Proving Temple's hypothesis for ¹A′, ³A′ and ³A″ in LiHe₂⁵⁺ (isosceles triangle with apex angle 90°, R = 2 bohr)

Two electrons move in the continuum around fixed nuclei: Li and He(2) are each a distance R from He(1), at an angle of 90°, where R = 2. In atomic units Ĥ = h₁ + h₂ + 1/r₁₂, with h = −∇²/2 − 3/r_Li − 2/r_He(1) − 2/r_He(2). Energies omit the nuclear repulsion, 4/2 + 6/2 + 6/2.8284 ≈ 7.121. The point group is Cs, with Li at (1.28, 0, 0), He(1) at (−0.51, −0.89, 0) and He(2) at (−1.41, 0.89, 0). In each of the sectors ¹A′ (totally symmetric), ³A′ and ³A″ (transforming like z), the levels are E₀ ≤ E₁ ≤ …, with each multiplet counted once. How much repulsion must a bound on E₁ keep for Temple's inequality to bound E₀?

Bounds are rounded outwards (lower ones and ρ down, upper ones up). Gaps and widths come from the printed numbers, and the gaps are rounded up.

For a normalized ψ of K symmetrized correlated Gaussians, λ = ⟨Ĥ⟩ is an upper bound and r = (Ĥ − λ)ψ is the residual. If λ < ρ ≤ E₁, then (Ĥ − E₀)(Ĥ − ρ) ≥ 0, which gives Temple's E₀ ≥ λ − ‖r‖²/(ρ − λ). Even with half its kinetic energy, h is certified to stay above −12.9. So with T the electrons' kinetic energy and any s > 0, Ĥ + c ≥ (T + s)/2 for c = 25.8 + s/2. Dividing the product by Ĥ + c discounts the residual's short wavelengths, and gives the weighted bound E₀ ≥ λ − μ(ρ + c)/(ρ − λ) for a certified μ ≥ 2⟨r|(T + s)⁻¹|r⟩. Both norms are rounded up far enough to cover the rounding of λ.

The states of h below −1.18 are counted by the eigenvalues above 1 of its Birman–Schwinger kernel. Expanding that in 1950 Sturmians, with a bound on the rest, shows that eigenvalue number 28 is at most 0.991, so there are only 27: 18×a′ + 9×a″. Gaussian orbitals |i⟩ approximate those, and 7×a′ + 3×a″ more, marked °, allow for correlation. Bounds on their residuals prove h ≥ Σ eᵢ|i⟩⟨i| − 1.18(1 − P), where P projects on all 37. These are the main ones used below, with their radius about the centre of charge, their mean inverse distance from each kind of centre (which shows where they sit) and their e:

orbital | √⟨r²⟩ | ⟨1/r_Li⟩ | ⟨1/r_He(1)⟩ | ⟨1/r_He(2)⟩ | e
1a′ | 1.36 | 2.98 | 0.52 | 0.36 | −6.257
2a′ | 1.25 | 0.56 | 1.81 | 0.68 | −4.622
3a′ | 1.71 | 0.40 | 0.79 | 1.82 | −4.012
4a′ | 1.53 | 0.80 | 0.67 | 0.62 | −2.911
1a″ | 1.7 | 0.69 | 0.60 | 0.44 | −2.861
5a′ | 1.8 | 0.81 | 0.73 | 0.42 | −2.692
6a′ | 2.4 | 0.76 | 0.43 | 0.34 | −2.411
2a″ | 2.1 | 0.59 | 0.53 | 0.52 | −2.285
3a″ | 2.3 | 0.43 | 0.54 | 0.47 | −2.002
9a′ | 2.5 | 0.50 | 0.48 | 0.59 | −1.850
4a″ | 3.1 | 0.40 | 0.40 | 0.34 | −1.630
5a″ | 2.9 | 0.43 | 0.36 | 0.42 | −1.547
8a″ | 3.8 | 0.35 | 0.32 | 0.31 | −1.318
19a′° | 2.3 | 0.84 | 0.55 | 1.16 | −1.082
12a″° | 2.6 | 0.87 | 0.45 | 0.61 | −0.515

Without repulsion a configuration has its bare energy, the sum of its e. A state with an electron outside P is only known to lie above −6.257 − 1.18 = −7.437, a ceiling on every bound from these orbitals. Bazley's projection restores part of the repulsion: by Cauchy–Schwarz, 1/r₁₂ is at least the operator that is (Q r₁₂ Q)⁻¹ on a set Q of configurations and 0 elsewhere, so that replacement lowers every level. A bound is set either by an eigenvalue of the matrix inside Q or by something left outside. Q starts from the lowest two configurations. Each later step adds the lowest one outside if that holds the bound down, and otherwise the one that gains most at that step. The first few give a certificate: with their bare energies D on a diagonal and a rounded matrix M ≥ Q r₁₂ Q, completing squares in D + M⁻¹ − x leaves as many negative ones as there are eigenvalues below x. That is done with the exact M⁻¹ and shown rounded, without terms under 0.0005, and rounding M and x can leave it a little below the table's row for the same configurations. The conclusions use each table's last row, and not these short certificates. Each table also shows how far below λ the two bounds on E₀ fall with that ρ, rounded up.

¹A′ has 25·26/2 (a′⊗a′) + 12·13/2 (a″⊗a″) = 403 configurations. With K = 256 (45 s), λ = −10.800010, ‖r‖² = 0.376, s = 5, c = 28.3 and μ = 5.64×10⁻⁶.

added to Q | its bare energy | ρ set by | ρ | ρ − λ | Temple gap | weighted gap
nothing |  | 1a′ 2a′ | −10.879 | −0.078990 | no bound | no bound
(1a′)² | −6.257 − 6.257 = −12.514 | 1a′ 2a′ | −10.879 | −0.078990 | no bound | no bound
1a′ 2a′ | −6.257 − 4.622 = −10.879 | Q's matrix | −10.371 | 0.429010 | 0.877 | 0.000236
1a′ 4a′ | −6.257 − 2.911 = −9.168 | Q's matrix | −10.357 | 0.443010 | 0.849 | 0.000229
1a′ 5a′ | −6.257 − 2.692 = −8.949 | Q's matrix | −10.350 | 0.450010 | 0.836 | 0.000225
2a′ 6a′ | −4.622 − 2.411 = −7.033 | Q's matrix | −10.348 | 0.452010 | 0.832 | 0.000224
(2a′)² | −4.622 − 4.622 = −9.244 | Q's matrix | −10.346 | 0.454010 | 0.829 | 0.000224
all 403 |  | Q's matrix | −10.314 | 0.486010 | 0.774 | 0.000209

In this order it takes two configurations to lift ρ above λ. For the first three, with x = −10.358:

rows of M | rows of M⁻¹, to four decimals | diagonal of D + M⁻¹ − x
0.741  −0.155  −0.100 | 1.3883  0.1202  0.1007 | −0.7677
−0.155  2.056  −0.318 | 0.1202  0.5108  0.0992 | −0.0102
−0.100  −0.318  1.758 | 0.1007  0.0992  0.5925 | 1.7825

The quadratic form is about 1.783(v₃ + 0.057v₁ + 0.056v₂)² − 0.773(v₁ − 0.148v₂)² + 0.0013v₂². Outside Q nothing is below 1a′ 3a′ at −10.269, so E₁ ≥ −10.358, against the table's −10.357.

³A′ has 25·24/2 (a′⊗a′) + 12·11/2 (a″⊗a″) = 366 configurations. With K = 256 (44 s), λ = −10.305822, ‖r‖² = 0.446, s = 5, c = 28.3 and μ = 9.48×10⁻⁶.

added to Q | its bare energy | ρ set by | ρ | ρ − λ | Temple gap | weighted gap
nothing |  | 1a′ 3a′ | −10.269 | 0.036822 | 12.2 | 0.004643
1a′ 2a′ | −6.257 − 4.622 = −10.879 | 1a′ 3a′ | −10.269 | 0.036822 | 12.2 | 0.004643
1a′ 3a′ | −6.257 − 4.012 = −10.269 | Q's matrix | −9.890 | 0.415822 | 1.08 | 0.000420
1a′ 9a′ | −6.257 − 1.850 = −8.107 | Q's matrix | −9.886 | 0.419822 | 1.07 | 0.000416
1a′ 5a′ | −6.257 − 2.692 = −8.949 | Q's matrix | −9.884 | 0.421822 | 1.06 | 0.000414
1a′ 19a′° | −6.257 − 1.082 = −7.339 | Q's matrix | −9.883 | 0.422822 | 1.06 | 0.000413
3a′ 4a′ | −4.012 − 2.911 = −6.923 | Q's matrix | −9.881 | 0.424822 | 1.05 | 0.000412
all 366 |  | Q's matrix | −9.873 | 0.432822 | 1.04 | 0.000404

Dropping the repulsion already gives ρ > λ. For the first three, with x = −9.888:

rows of M | rows of M⁻¹, to four decimals | diagonal of D + M⁻¹ − x
2.12  −0.24  −0.06 | 0.4771  0.0440  0.0148 | −0.5139
−0.24  2.70  −0.29 | 0.0440  0.3786  0.0403 | −0.0024
−0.06  −0.29  2.79 | 0.0148  0.0403  0.3629 | 2.1439

The quadratic form is about 2.144(v₃ + 0.007v₁ + 0.019v₂)² − 0.514(v₁ − 0.085v₂)² + 0.0006v₂². Outside Q nothing is below 1a′ 4a′ at −9.168, so E₁ ≥ −9.888, against the table's −9.886.

³A″ has 25·12 (a′⊗a″) = 300 configurations. With K = 256 (66 s), λ = −8.50923, ‖r‖² = 0.300, s = 10, c = 30.8 and μ = 3.41×10⁻⁵.

added to Q | its bare energy | ρ set by | ρ | ρ − λ | Temple gap | weighted gap
nothing |  | 1a′ 2a″ | −8.542 | −0.03277 | no bound | no bound
1a′ 1a″ | −6.257 − 2.861 = −9.118 | 1a′ 2a″ | −8.542 | −0.03277 | no bound | no bound
1a′ 2a″ | −6.257 − 2.285 = −8.542 | 1a′ 3a″ | −8.259 | 0.25023 | 1.20 | 0.00308
1a′ 3a″ | −6.257 − 2.002 = −8.259 | Q's matrix | −8.067 | 0.44223 | 0.679 | 0.00176
1a′ 5a″ | −6.257 − 1.547 = −7.804 | Q's matrix | −8.059 | 0.45023 | 0.667 | 0.00173
1a′ 8a″ | −6.257 − 1.318 = −7.575 | Q's matrix | −8.052 | 0.45723 | 0.657 | 0.00170
1a′ 12a″° | −6.257 − 0.515 = −6.772 | Q's matrix | −8.046 | 0.46323 | 0.648 | 0.00168
all 300 |  | Q's matrix | −8.026 | 0.48323 | 0.621 | 0.00161

In this order it takes two configurations to lift ρ above λ. For the first three, with x = −8.067:

rows of M | rows of M⁻¹, to four decimals | diagonal of D + M⁻¹ − x
1.862  −0.485  0.005 | 0.5677  0.1179  0.0073 | −0.4833
−0.485  2.348  −0.187 | 0.1179  0.4528  0.0321 | −0.0222
0.005  −0.187  2.618 | 0.0073  0.0321  0.3843 | 0.1923

The quadratic form is about −0.483(v₁ − 0.244v₂ − 0.015v₃)² + 0.192(v₃ + 0.176v₂)² + 0.0006v₂². Outside Q nothing is below 1a′ 4a″ at −7.887, so E₁ ≥ −8.067.

Below, E₀ is enclosed by λ and the smallest gap. Separate Ritz calculations bound E₁ from above. The width of E₀'s enclosure is given relative to the ionization energy (the ion's ground energy, from a separate trial function, less this level's upper bound: −6.225 + 10.800 = 4.575 for ¹A′, −6.225 + 10.305 = 4.080 for ³A′, −6.225 + 8.509 = 2.284 for ³A″).

sector | leading configurations of E₀ → E₁ (uncertified) | E₀ | width | E₁ | E₁ − E₀
¹A′ | (1a′)² (87%) → 1a′ 2a′ (85%) | [−10.800219, −10.800010] | 0.0046% | [−10.314, −10.218] | [0.486, 0.583]
³A′ | 1a′ 2a′ (97%) → 1a′ 3a′ (98%) | [−10.306226, −10.305822] | 0.0099% | [−9.873, −9.815] | [0.432, 0.492]
³A″ | 1a′ 1a″ (91%) → 1a′ 2a″ (82%) | [−8.51084, −8.50923] | 0.070% | [−8.026, −7.976] | [0.483, 0.535]

The lowest triplet is ³A′, as the same methods give ³A″ ≥ −8.51084.